A sum of squares for free fermions on a graph of six sites and nine bonds

The c are fermion operators, and n = c†c. There are N particles. Enclose the lowest eigenvalue E₀ of
  H = −2n₃ − 2n₅ − (c†₁c₂ + c†₁c₃ + c†₂c₄ + c†₂c₅ + c†₃c₄ + c†₃c₅ + c†₃c₆ + c†₄c₅ + c†₅c₆ + h.c.); N = 3

Bounds are rounded outwards (lower ones down, upper ones up). Unless stated otherwise, percentages come from the rounded numbers as printed.

The aim is to write the energy as a constant plus squares A†A, whose means cannot be negative. H is unchanged by complex conjugation. Average the ground state over the group that this generates, and write ≃ between operators that then have equal means. Then H ≃ −2n₃ − 2n₅ − 2c†₁c₂ − 2c†₁c₃ − 2c†₂c₄ − 2c†₂c₅ − 2c†₃c₄ − 2c†₃c₅ − 2c†₃c₆ − 2c†₄c₅ − 2c†₅c₆. Take
  A₁ = 2c₁ − 2c₂ − 4c₃ + 8c₄ − 3c₅ + 7c₆
    A₁†A₁ = 4n₁ + 4n₂ + 16n₃ + 64n₄ + 9n₅ + 49n₆ − (4c†₁c₂ + 8c†₁c₃ − 16c†₁c₄ + 6c†₁c₅ − 14c†₁c₆ − 8c†₂c₃ + 16c†₂c₄ − 6c†₂c₅ + 14c†₂c₆ + 32c†₃c₄ − 12c†₃c₅ + 28c†₃c₆ + 24c†₄c₅ − 56c†₄c₆ + 21c†₅c₆ + h.c.) ≃ 4n₁ + 4n₂ + 16n₃ + 64n₄ + 9n₅ + 49n₆ − 8c†₁c₂ − 16c†₁c₃ + 32c†₁c₄ − 12c†₁c₅ + 28c†₁c₆ + 16c†₂c₃ − 32c†₂c₄ + 12c†₂c₅ − 28c†₂c₆ − 64c†₃c₄ + 24c†₃c₅ − 56c†₃c₆ − 48c†₄c₅ + 112c†₄c₆ − 42c†₅c₆
  A₂ = 8c₁ − 7c₂ − 3c₃ + 4c₅
    A₂†A₂ = 64n₁ + 49n₂ + 9n₃ + 16n₅ − (56c†₁c₂ + 24c†₁c₃ − 32c†₁c₅ − 21c†₂c₃ + 28c†₂c₅ + 12c†₃c₅ + h.c.) ≃ 64n₁ + 49n₂ + 9n₃ + 16n₅ − 112c†₁c₂ − 48c†₁c₃ + 64c†₁c₅ + 42c†₂c₃ − 56c†₂c₅ − 24c†₃c₅
  A₃ = 4c₂ − 4c₄ − c₅ + 4c₆
    A₃†A₃ = 16n₂ + 16n₄ + n₅ + 16n₆ − (16c†₂c₄ + 4c†₂c₅ − 16c†₂c₆ − 4c†₄c₅ + 16c†₄c₆ + 4c†₅c₆ + h.c.) ≃ 16n₂ + 16n₄ + n₅ + 16n₆ − 32c†₂c₄ − 8c†₂c₅ + 32c†₂c₆ + 8c†₄c₅ − 32c†₄c₆ − 8c†₅c₆
  A₄ = 4c†₁ + 3c†₂ + 10c†₃ + 4c†₄ + 7c†₅ + 4c†₆
    A₄†A₄ = 206 − 16n₁ − 9n₂ − 100n₃ − 16n₄ − 49n₅ − 16n₆ − (12c†₁c₂ + 40c†₁c₃ + 16c†₁c₄ + 28c†₁c₅ + 16c†₁c₆ + 30c†₂c₃ + 12c†₂c₄ + 21c†₂c₅ + 12c†₂c₆ + 40c†₃c₄ + 70c†₃c₅ + 40c†₃c₆ + 28c†₄c₅ + 16c†₄c₆ + 28c†₅c₆ + h.c.) ≃ 206 − 16n₁ − 9n₂ − 100n₃ − 16n₄ − 49n₅ − 16n₆ − 24c†₁c₂ − 80c†₁c₃ − 32c†₁c₄ − 56c†₁c₅ − 32c†₁c₆ − 60c†₂c₃ − 24c†₂c₄ − 42c†₂c₅ − 24c†₂c₆ − 80c†₃c₄ − 140c†₃c₅ − 80c†₃c₆ − 56c†₄c₅ − 32c†₄c₆ − 56c†₅c₆
  A₅ = 3c†₂ + 4c†₄ + 7c†₅ + 2c†₆
    A₅†A₅ = 78 − 9n₂ − 16n₄ − 49n₅ − 4n₆ − (12c†₂c₄ + 21c†₂c₅ + 6c†₂c₆ + 28c†₄c₅ + 8c†₄c₆ + 14c†₅c₆ + h.c.) ≃ 78 − 9n₂ − 16n₄ − 49n₅ − 4n₆ − 24c†₂c₄ − 42c†₂c₅ − 12c†₂c₆ − 56c†₄c₅ − 16c†₄c₆ − 28c†₅c₆
  (Σn − 3) = −3 + n₁ + n₂ + n₃ + n₄ + n₅ + n₆, whose mean is 0
Let W = A₁†A₁ + A₂†A₂ + 2A₃†A₃ + A₄†A₄ + A₅†A₅ − 67(Σn − 3), and compare it with the energy term by term:
operator | coefficient in W | in 72H
c†₁c₂ | −8 − 112 − 24 = −144 | −144
c†₁c₃ | −16 − 48 − 80 = −144 | −144
c†₂c₄ | −32 + 2·(−32) − 24 − 24 = −144 | −144
c†₂c₅ | 12 − 56 + 2·(−8) − 42 − 42 = −144 | −144
c†₃c₄ | −64 − 80 = −144 | −144
c†₃c₅ | 24 − 24 − 140 = −140 | −144
c†₃c₆ | −56 − 80 = −136 | −144
c†₄c₅ | −48 + 2·8 − 56 − 56 = −144 | −144
c†₅c₆ | −42 + 2·(−8) − 56 − 28 = −142 | −144
n₃ | 16 + 9 − 100 − 67 = −142 | −144
n₅ | 9 + 16 + 2 − 49 − 49 − 67 = −138 | −144
n₁ | 4 + 64 − 16 − 67 = −15 | 0
c†₁c₄ | 32 − 32 = 0 | 0
c†₁c₅ | −12 + 64 − 56 = −4 | 0
c†₁c₆ | 28 − 32 = −4 | 0
n₂ | 4 + 49 + 2·16 − 9 − 9 − 67 = 0 | 0
c†₂c₃ | 16 + 42 − 60 = −2 | 0
c†₂c₆ | −28 + 2·32 − 24 − 12 = 0 | 0
n₄ | 64 + 2·16 − 16 − 16 − 67 = −3 | 0
c†₄c₆ | 112 + 2·(−32) − 32 − 16 = 0 | 0
n₆ | 49 + 2·16 − 16 − 4 − 67 = −6 | 0
1 | 206 + 78 − 67·(−3) = 485 | 0
So 72H ≃ W − 485 + 15n₁ − 2n₃ + 3n₄ − 6n₅ + 6n₆ + 4c†₁c₅ + 4c†₁c₆ + 2c†₂c₃ − 4c†₃c₅ − 8c†₃c₆ − 2c†₅c₆. As ⟨W⟩ ≥ 0 and products of n's have means in [0, 1] and the other terms in [−½, ½], E₀ ≥ (−485 − 2 − 6 − 2 − 2 − 1 − 2 − 4 − 1)/72 = −505/72 ≥ −7.0139.

For an upper bound, fill the orthogonal orbitals (−2, −2, 3, 0, 4, 3), (1, 0, 2, 0, −1, 0) and (1, 1, 0, 1, 1, 0). Then γᵢⱼ = ⟨c†ᵢcⱼ⟩ is the sum of vᵢvⱼ/|v|² over the orbitals v, so γ₁₁ = 43/84, γ₂₂ = γ₁₂ = 29/84, γ₃₃ = 37/42, γ₄₄ = γ₂₄ = γ₄₅ = 1/4, γ₅₅ = 67/84, γ₆₆ = γ₃₆ = 3/14, γ₁₃ = 4/21, γ₂₅ = 5/84, γ₃₄ = 0, γ₃₅ = −1/21, γ₅₆ = 2/7. This gives −2·(29/84) − 2·(4/21) − 4·(1/4) − 2·(5/84) − 2·(−1/21) − 2·(3/14) − 2·(2/7) = −65/21 from the hopping and −2·(37/42) − 2·(67/84) = −47/14 from the site terms. So ⟨H⟩ = −271/42 ≤ −6.4523.

Hence −7.0139 ≤ E₀ ≤ −6.4523, a gap of 18% of the energy that the trial state gains by hopping (3.095). Numerically (uncertified) E₀ ≈ −6.7246, so the lower bound has 52% of the slack. Of the unrounded lower bound's slack in the ground state, in shares rounded to add up, the squares in turn hold 1%, 2%, 1%, 1%, 8%, and the leftover terms 87%.